The curvature of the energy in N for hard-core bosons on an open chain of five sites

The bonds ⟨ij⟩ are 1–2, 2–3, 3–4, 4–5. N bosons, at most one to a site, have H = Σ [V nᵢnⱼ − t(bᵢ†bⱼ + bⱼ†bᵢ)]. With E(N) the lowest eigenvalue, is G = E(N + 1) + E(N − 1) − 2E(N) positive?
  (a) N = 2; t = 1; V = 4
  (b) N = 2; t = 1; V = 6 on 1–2, 4–5 and 1 elsewhere

Bounds are rounded outwards (lower ones down, upper ones up). Percentages come from the rounded numbers as printed.

(a) Take N = 1. No off-diagonal element is positive, so by Perron–Frobenius some ground state is nonnegative and has every symmetry. Up to the site permutation (1 5)(2 4), the amplitudes (with their weights) are ψ₁ on 10000 (2), ψ₂ on 01000 (2), ψ₃ on 00100 (1). The weight w counts the configurations that share an amplitude. H is symmetric for the squared norm Σ wψ², and ⟨H⟩ = Σ wψ(Hψ)/Σ wψ². On the amplitudes, H acts as
  (Hψ)₁ = −ψ₂
  (Hψ)₂ = −ψ₁ − ψ₃
  (Hψ)₃ = −2ψ₂
For any positive ψ, the lowest level is a weighted average of the entry-by-entry ratios Hψ/ψ, as the overlap of ψ with that nonnegative ground state shows. So the least ratio is a lower bound (Barta), while ⟨H⟩ is an upper bound. ψ = (15, 26, 30) gives Hψ = (−26, −45, −52), with ratios of about −1.73, −1.73, −1.73. The least gives E(1) ≥ −26/15 ≥ −1.7334, and ⟨H⟩ = (−780 − 2340 − 1560)/(450 + 1352 + 900) = −2340/1351 ≤ −1.7320.

Take N = 2. The amplitudes (with their weights) are ψ₁ on 11000 (2), ψ₂ on 10100 (2), ψ₃ on 10010 (2), ψ₄ on 10001 (1), ψ₅ on 01100 (2), ψ₆ on 01010 (1). Now
  (Hψ)₁ = 4ψ₁ − ψ₂
  (Hψ)₂ = −ψ₁ − ψ₃ − ψ₅
  (Hψ)₃ = −ψ₂ − ψ₄ − ψ₆
  (Hψ)₄ = −2ψ₃
  (Hψ)₅ = −ψ₂ + 4ψ₅ − ψ₆
  (Hψ)₆ = −2ψ₃ − 2ψ₅
ψ = (3, 16, 28, 23, 7, 29) gives Hψ = (−4, −38, −68, −56, −17, −70), with ratios of about −1.33, −2.375, −2.43, −2.43, −2.43, −2.41. The least gives E(2) ≥ −56/23 ≥ −2.4348, and ⟨H⟩ = (−24 − 1216 − 3808 − 1288 − 238 − 2030)/(18 + 512 + 1568 + 529 + 98 + 841) = −4302/1783 ≤ −2.4127.

Take N = 3. The amplitudes (with their weights) are ψ₁ on 11100 (2), ψ₂ on 11010 (2), ψ₃ on 11001 (2), ψ₄ on 10110 (2), ψ₅ on 10101 (1), ψ₆ on 01110 (1). Now
  (Hψ)₁ = 8ψ₁ − ψ₂
  (Hψ)₂ = −ψ₁ + 4ψ₂ − ψ₃ − ψ₄
  (Hψ)₃ = −ψ₂ + 4ψ₃ − ψ₅
  (Hψ)₄ = −ψ₂ + 4ψ₄ − ψ₅ − ψ₆
  (Hψ)₅ = −2ψ₃ − 2ψ₄
  (Hψ)₆ = −2ψ₄ + 8ψ₆
ψ = (1, 4, 8, 8, 33, 2) gives Hψ = (4, −1, −5, −7, −32, 0), with ratios of about 4, −0.25, −0.625, −0.875, −0.97, 0. The least gives E(3) ≥ −32/33 ≥ −0.9697, and ⟨H⟩ = (8 − 8 − 80 − 112 − 1056)/(2 + 32 + 128 + 128 + 1089 + 4) = −416/461 ≤ −0.9023.

Hence G ≥ −0.9697 − 1.7334 − 2·(−2.4127) = 2.1223 and G ≤ −0.9023 − 1.732 − 2·(−2.4348) = 2.2353, a range of 5.2% of the uncertified numerical value 2.183. So G > 0, and at any chemical potential μ strictly between −0.6793 and 1.443, E − μN is lower at N = 2 than at 1 or 3.

(b) Take N = 1. Up to the site permutation (1 5)(2 4), the amplitudes (with their weights) are ψ₁ on 10000 (2), ψ₂ on 01000 (2), ψ₃ on 00100 (1). Now
  (Hψ)₁ = −ψ₂
  (Hψ)₂ = −ψ₁ − ψ₃
  (Hψ)₃ = −2ψ₂
ψ = (15, 26, 30) gives Hψ = (−26, −45, −52), with ratios of about −1.73, −1.73, −1.73. The least gives E(1) ≥ −26/15 ≥ −1.7334, and ⟨H⟩ = (−780 − 2340 − 1560)/(450 + 1352 + 900) = −2340/1351 ≤ −1.7320.

Take N = 2. The amplitudes (with their weights) are ψ₁ on 11000 (2), ψ₂ on 10100 (2), ψ₃ on 10010 (2), ψ₄ on 10001 (1), ψ₅ on 01100 (2), ψ₆ on 01010 (1). Now
  (Hψ)₁ = 6ψ₁ − ψ₂
  (Hψ)₂ = −ψ₁ − ψ₃ − ψ₅
  (Hψ)₃ = −ψ₂ − ψ₄ − ψ₆
  (Hψ)₄ = −2ψ₃
  (Hψ)₅ = −ψ₂ + ψ₅ − ψ₆
  (Hψ)₆ = −2ψ₃ − 2ψ₅
ψ = (2, 15, 24, 19, 12, 28) gives Hψ = (−3, −38, −62, −48, −31, −72), with ratios of about −1.5, −2.53, −2.58, −2.53, −2.58, −2.57. The least gives E(2) ≥ −31/12 ≥ −2.5834, and ⟨H⟩ = (−12 − 1140 − 2976 − 912 − 744 − 2016)/(8 + 450 + 1152 + 361 + 288 + 784) = −7800/3043 ≤ −2.5632.

Take N = 3. The amplitudes (with their weights) are ψ₁ on 11100 (2), ψ₂ on 11010 (2), ψ₃ on 11001 (2), ψ₄ on 10110 (2), ψ₅ on 10101 (1), ψ₆ on 01110 (1). Now
  (Hψ)₁ = 7ψ₁ − ψ₂
  (Hψ)₂ = −ψ₁ + 6ψ₂ − ψ₃ − ψ₄
  (Hψ)₃ = −ψ₂ + 6ψ₃ − ψ₅
  (Hψ)₄ = −ψ₂ + ψ₄ − ψ₅ − ψ₆
  (Hψ)₅ = −2ψ₃ − 2ψ₄
  (Hψ)₆ = −2ψ₄ + 2ψ₆
ψ = (1, 3, 4, 14, 24, 8) gives Hψ = (4, −1, −3, −21, −36, −12), with ratios of about 4, −0.33, −0.75, −1.5, −1.5, −1.5. The least gives E(3) ≥ −3/2 = −1.5, and ⟨H⟩ = (8 − 6 − 24 − 588 − 864 − 96)/(2 + 18 + 32 + 392 + 576 + 64) = −785/542 ≤ −1.4483.

Hence G ≥ −1.5 − 1.7334 − 2·(−2.5632) = 1.893 and G ≤ −1.4483 − 1.732 − 2·(−2.5834) = 1.9865, a range of 4.8% of the numerical value 1.934. So G > 0, and at any chemical potential μ strictly between −0.8298 and 1.0632, E − μN is lower at N = 2 than at 1 or 3.